Building Bazley's bound for ¹A₁, ³A₁ and ³B₂ in BeH₂⁴⁺ (isosceles triangle with apex angle 75°, R = 1.25 bohr)

Two electrons move in the continuum around fixed nuclei: H(1) and H(2) are each a distance R from Be, at an angle of 75°, where R = 1.25. In atomic units Ĥ = h₁ + h₂ + 1/r₁₂, with h = −∇²/2 − 1/r_H(1) − 4/r_Be − 1/r_H(2). Energies omit the nuclear repulsion, 2·4/1.25 + 1/1.522 ≈ 7.057. The point group is C2v, with H(1) at (0, 0.76, −0.66), Be at (0, 0, 0.33) and H(2) at (0, −0.76, −0.66). In each of the sectors ¹A₁ (totally symmetric), ³A₁ and ³B₂ (transforming like y), the levels are E₀ ≤ E₁ ≤ …, with each multiplet counted once. Which configurations carry the lower bound on E₀?

Bounds are rounded outwards (lower ones down, upper ones up). Gaps and percentages come from the printed numbers.

The states of h below −0.86 are counted by the eigenvalues above 1 of its Birman–Schwinger kernel. Expanding that in 1950 Sturmians, with a bound on the rest, shows that eigenvalue number 31 is at most 0.941, so there are only 30: 13×a₁ + 7×b₂ + 7×b₁ + 3×a₂. Gaussian orbitals |i⟩ approximate those, and 7×a₁ + 4×b₂ + 3×b₁ + a₂ more, marked °, allow for correlation. Bounds on their residuals prove h ≥ Σ eᵢ|i⟩⟨i| − 0.86(1 − P), where P projects on all 45. These are the main ones used below, with their radius about the centre of charge, their mean inverse distance from each kind of centre (which shows where they sit) and their e:

orbital | √⟨r²⟩ | ⟨1/r_H(1)⟩ | ⟨1/r_Be⟩ | e
1a₁ | 0.535 | 0.81 | 3.99 | −9.613
2a₁ | 1.10 | 1.18 | 1.11 | −4.133
1b₂ | 1.19 | 0.98 | 1.04 | −3.679
3a₁ | 1.5 | 0.55 | 1.09 | −3.045
2b₂ | 1.7 | 0.80 | 0.74 | −2.197
4a₁ | 2.0 | 0.68 | 0.68 | −2.054
6a₁ | 2.3 | 0.53 | 0.56 | −1.844
3b₂ | 2.6 | 0.48 | 0.53 | −1.731
7a₁ | 3.1 | 0.34 | 0.53 | −1.521
4b₂ | 3.6 | 0.41 | 0.39 | −1.185
8a₁ | 3.2 | 0.43 | 0.41 | −1.184
9a₁ | 3.6 | 0.38 | 0.37 | −1.138
7b₂ | 4.6 | 0.29 | 0.32 | −1.008
13a₁ | 5.2 | 0.23 | 0.31 | −0.913
14a₁° | 2.7 | 0.66 | 0.78 | −0.540
15a₁° | 2.8 | 0.58 | 0.89 | −0.274
9b₂° | 2.4 | 1.16 | 0.73 | −0.232
11b₂° | 0.98 | 1.01 | 2.34 | 2.799
20a₁° | 0.83 | 0.79 | 5.98 | 6.221

Without repulsion a configuration has its bare energy, the sum of its e. A state with an electron outside P is only known to lie above −9.613 − 0.86 = −10.473, a ceiling on every bound from these orbitals. Bazley's projection restores part of the repulsion: by Cauchy–Schwarz, 1/r₁₂ is at least the operator that is (Q r₁₂ Q)⁻¹ on a set Q of configurations and 0 elsewhere, so that replacement lowers every level. A bound is set either by an eigenvalue of the matrix inside Q or by something left outside. Q starts from the lowest configuration. Each later step adds the lowest one outside if that holds the bound down, and otherwise the one that gains most at that step. The first few give a certificate: with their bare energies D on a diagonal and a rounded matrix M ≥ Q r₁₂ Q, completing squares in D + M⁻¹ − x leaves as many negative ones as there are eigenvalues below x. That is done with the exact M⁻¹ and shown rounded, without terms under 0.0005, and rounding M and x can leave it a little below the table's row for the same configurations. The conclusions use each table's last row, and not these short certificates.

¹A₁ has 20·21/2 (a₁⊗a₁) + 11·12/2 (b₂⊗b₂) + 10·11/2 (b₁⊗b₁) + 4·5/2 (a₂⊗a₂) = 341 configurations. From above, 128 correlated Gaussians give −16.8837, which leaves 2.3423 to recover from bare (1a₁)².

added to Q | its bare energy | bound set by | E₀ ≥ | recovered
(1a₁)² | −9.613 − 9.613 = −19.226 | Q's matrix | −17.404 | 77.8%
1a₁ 3a₁ | −9.613 − 3.045 = −12.658 | Q's matrix | −17.367 | 79.4%
1a₁ 20a₁° | −9.613 + 6.221 = −3.392 | Q's matrix | −17.326 | 81.1%
1a₁ 2a₁ | −9.613 − 4.133 = −13.746 | Q's matrix | −17.294 | 82.5%
1a₁ 15a₁° | −9.613 − 0.274 = −9.887 | Q's matrix | −17.277 | 83.2%
1a₁ 7a₁ | −9.613 − 1.521 = −11.134 | Q's matrix | −17.258 | 84.0%
1a₁ 13a₁ | −9.613 − 0.913 = −10.526 | Q's matrix | −17.242 | 84.7%
all 341 |  | Q's matrix | −17.041 | 93.3%

For the first three, with x = −17.329:

rows of M | rows of M⁻¹, to four decimals | diagonal of D + M⁻¹ − x
0.549  −0.128  −0.083 | 1.9109  0.2045  0.2758 | 0.0139
−0.128  1.327  −0.097 | 0.2045  0.7838  0.1437 | 5.4548
−0.083  −0.097  0.647 | 0.2758  0.1437  1.6025 | 15.5395

The quadratic form is about 15.540(v₃ + 0.018v₁ + 0.009v₂)² + 5.453(v₂ + 0.037v₁)² + 0.0015v₁². Outside Q nothing is below 1a₁ 2a₁ at −13.746, so E₀ ≥ −17.329, against the table's −17.326.

³A₁ has 20·19/2 (a₁⊗a₁) + 11·10/2 (b₂⊗b₂) + 10·9/2 (b₁⊗b₁) + 4·3/2 (a₂⊗a₂) = 296 configurations. From above, 256 correlated Gaussians give −12.8695, which leaves 0.8765 to recover from bare 1a₁ 2a₁.

added to Q | its bare energy | bound set by | E₀ ≥ | recovered
1a₁ 2a₁ | −9.613 − 4.133 = −13.746 | Q's matrix | −12.964 | 89.2%
1a₁ 4a₁ | −9.613 − 2.054 = −11.667 | Q's matrix | −12.950 | 90.8%
1a₁ 6a₁ | −9.613 − 1.844 = −11.457 | Q's matrix | −12.944 | 91.5%
1a₁ 14a₁° | −9.613 − 0.540 = −10.153 | Q's matrix | −12.939 | 92.1%
2a₁ 3a₁ | −4.133 − 3.045 = −7.178 | Q's matrix | −12.935 | 92.5%
1a₁ 8a₁ | −9.613 − 1.184 = −10.797 | Q's matrix | −12.930 | 93.1%
1a₁ 9a₁ | −9.613 − 1.138 = −10.751 | Q's matrix | −12.927 | 93.4%
all 296 |  | Q's matrix | −12.880 | 98.8%

For the first three, with x = −12.945:

rows of M | rows of M⁻¹, to four decimals | diagonal of D + M⁻¹ − x
1.279  −0.251  0.184 | 0.8084  0.0944  −0.0560 | 0.0074
−0.251  2.014  −0.229 | 0.0944  0.5133  0.0442 | 1.7913
0.184  −0.229  2.269 | −0.0560  0.0442  0.4497 | 1.9377

The quadratic form is about 1.938(v₃ − 0.029v₁ + 0.023v₂)² + 1.790(v₂ + 0.053v₁)² + 0.0007v₁². Outside Q nothing is below 1a₁ 3a₁ at −12.658, so E₀ ≥ −12.945, against the table's −12.944.

³B₂ has 20·11 (a₁⊗b₂) + 10·4 (b₁⊗a₂) = 260 configurations. From above, 256 correlated Gaussians give −12.3934, which leaves 0.8986 to recover from bare 1a₁ 1b₂.

added to Q | its bare energy | bound set by | E₀ ≥ | recovered
1a₁ 1b₂ | −9.613 − 3.679 = −13.292 | Q's matrix | −12.495 | 88.7%
1a₁ 3b₂ | −9.613 − 1.731 = −11.344 | Q's matrix | −12.477 | 90.7%
1a₁ 2b₂ | −9.613 − 2.197 = −11.810 | Q's matrix | −12.471 | 91.4%
1b₂ 3a₁ | −3.679 − 3.045 = −6.724 | Q's matrix | −12.465 | 92.0%
1a₁ 9b₂° | −9.613 − 0.232 = −9.845 | Q's matrix | −12.460 | 92.6%
1a₁ 7b₂ | −9.613 − 1.008 = −10.621 | Q's matrix | −12.452 | 93.5%
1a₁ 11b₂° | −9.613 + 2.799 = −6.814 | Q's matrix | −12.447 | 94.0%
all 260 |  | Q's matrix | −12.405 | 98.7%

For the first three, with x = −12.472:

rows of M | rows of M⁻¹, to four decimals | diagonal of D + M⁻¹ − x
1.254  −0.303  −0.177 | 0.8333  0.0997  0.0832 | 0.0133
−0.303  2.484  0.059 | 0.0997  0.4148  −0.0040 | 1.5428
−0.177  0.059  1.703 | 0.0832  −0.0040  0.5960 | 1.2580

The quadratic form is about 1.543(v₂ + 0.065v₁ − 0.003v₃)² + 1.258(v₃ + 0.066v₁)² + 0.0013v₁². Outside Q nothing is below 1a₁ 4b₂ at −10.798, so E₀ ≥ −12.472, against the table's −12.471.

Taking out of the full Q every configuration with an orbital of one symmetry lowers the bounds by:

orbitals | ¹A₁ | ³A₁ | ³B₂
a₁ | 2.185 (to bare (1a₁)²) | 0.866 (to bare 1a₁ 2a₁) | 0.887 (to bare 1a₁ 1b₂)
b₂ | 0.034 | 0.006 | 0.887 (to bare 1a₁ 1b₂)
b₁ | 0.034 | 0.004 | 0.005
a₂ | under 0.001 | under 0.001 | 0.005

The full bounds took 44 s. In the vector that attains each (uncertified), the slack comes from the projected repulsion and from replacing h by e. Those two parts reach from the unrounded bound up to that vector's own true energy, and so need not add up to the gap to the Gaussians' upper bound. That gap is also given relative to the ionization energy (the ion's ground energy, from a separate trial function, less this level's upper bound: −9.610 + 16.883 = 7.273 for ¹A₁, −9.610 + 12.869 = 3.259 for ³A₁, −9.610 + 12.393 = 2.783 for ³B₂).

sector | leading weights | true − projected repulsion | ⟨h₁ + h₂⟩ − bare | gap
¹A₁ | (1a₁)² 0.987, 1a₁ 2a₁ 0.0045, 1a₁ 3a₁ 0.0035 | 2.2477 − 2.0876 = 0.1601 | 0.0114 | 0.1573 (2.2%)
³A₁ | 1a₁ 2a₁ 0.984, 1a₁ 4a₁ 0.0059, 1a₁ 3a₁ 0.0033 | 0.8372 − 0.8312 = 0.0060 | 0.0058 | 0.0105 (0.32%)
³B₂ | 1a₁ 1b₂ 0.979, 1a₁ 3b₂ 0.0098, 1a₁ 2b₂ 0.0077 | 0.8487 − 0.8421 = 0.0066 | 0.0065 | 0.0116 (0.42%)